Quantum Max Cut on a 3-regular graph with 14 vertices and 21 edges

On 14 qubits, hᵢⱼ = (1 − SWAPᵢⱼ)/2 projects on a singlet. Bound the top eigenvalue λ of Σ hᵢⱼ over the 21 edges 1–2, 1–8, 1–14, 2–3, 2–10, 3–4, 3–5, 4–5, 4–14, 5–6, 6–7, 6–13, 7–8, 7–12, 8–9, 9–10, 9–11, 10–11, 11–12, 12–13, 13–14.

Bounds are rounded outwards (lower ones down, upper ones up). Percentages come from the printed bounds, and the share of λ that the matching achieves is rounded down.

Any state's score bounds λ from below. A maximum cut, {1,2,4,5,7,9,11,13} | {3,6,8,10,12,14}, misses 1–2, 4–5, 9–11, and scores 18/2 as a product state. Singlets on the matching 1–8, 2–10, 3–5, 4–14, 6–13, 7–12, 9–11 leave 1/4 on the other edges, and score 7 + 14/4 = 10.5.

From above, a star of d edges has Σh ≤ (d+1)/2, so the positive parts of 2⟨h⟩ − 1 form a fractional matching. Its dual, yᵢ + yⱼ ≥ 1 with y = 1/2 on every vertex, gives λ ≤ (21 + 7)/2 = 14.

Squares of Hermitian operators are nonnegative, and expand by h² = h and {hᵢⱼ, hᵢₖ} = (hᵢⱼ + hᵢₖ − hⱼₖ)/2. Images are under (3 10)(4 9)(5 11)(6 12)(7 13)(8 14).
  (2 − (h₁,₂ + h₂,₃ + h₂,₁₀))² = 4 − 2(h₁,₂ + h₂,₃ + h₂,₁₀) − 0.5(h₁,₃ + h₁,₁₀ + h₃,₁₀), weight 3
  (2 − (h₅,₆ + h₆,₇ + h₆,₁₃))² = 4 − 2(h₅,₆ + h₆,₇ + h₆,₁₃) − 0.5(h₅,₇ + h₅,₁₃ + h₇,₁₃), weight 3, 2 images
  (2 − (h₁,₈ + h₇,₈ + h₈,₉))² = 4 − 2(h₁,₈ + h₇,₈ + h₈,₉) − 0.5(h₁,₇ + h₁,₉ + h₇,₉), weight 3, 2 images
  (3 − 2(h₃,₄ + h₃,₅ + h₄,₅))² = 9 − 6(h₃,₄ + h₃,₅ + h₄,₅), weight 1, 2 images
The weighted sum is ≥ 0, with constant 3×4 + 2×3×4 + 2×3×4 + 2×9 = 78. Dropping non-edges, each coefficient of −h should reach 6:
  1–2: 3×2 = 6
  1–8, 1–14: 3×2 = 6
  2–3, 2–10: 3×2 = 6
  3–4, 9–10: 6
  3–5, 10–11: 6
  4–5, 9–11: 6
  4–14, 8–9: 3×2 = 6
  5–6, 11–12: 3×2 = 6
  6–7, 12–13: 3×2 = 6
  6–13, 7–12: 3×2 = 6
  7–8, 13–14: 3×2 = 6
So λ ≤ 78/6 = 13.

Diagonalization certifies 11.9724 ≤ λ ≤ 11.9725. Measured from the lower end, the stars are 17% off and these squares 8.6%. At level k of a hierarchy, a semidefinite program finds the best sum of squares of degree-k polynomials in Paulis or swaps:
  Pauli level 1 (49 moments): λ ≤ 17.0726, 43% off
  swap level 1 (1576 moments, 1 s): λ ≤ 12.5238, 4.6% off
  Pauli level 2 (1576 moments, 2 s): λ ≤ 12.2159, 2.0% off

Uncertified ⟨h⟩ at swap level 1 (in brackets, the top eigenstate), for one edge of each symmetry class: 0.59 (0.58) on 1–2, 0.61 (0.57) on 1–8, 0.65 (0.61) on 2–3, 0.46 (0.27) on 3–4, 0.60 (0.73) on 3–5, 0.44 (0.43) on 4–5, 0.70 (0.80) on 4–14, 0.65 (0.47) on 5–6, 0.65 (0.69) on 6–7, 0.63 (0.69) on 6–13, 0.59 (0.43) on 7–8.

By the printed squares alone, the matching achieves 10.5/13 ≥ 80.7% of λ.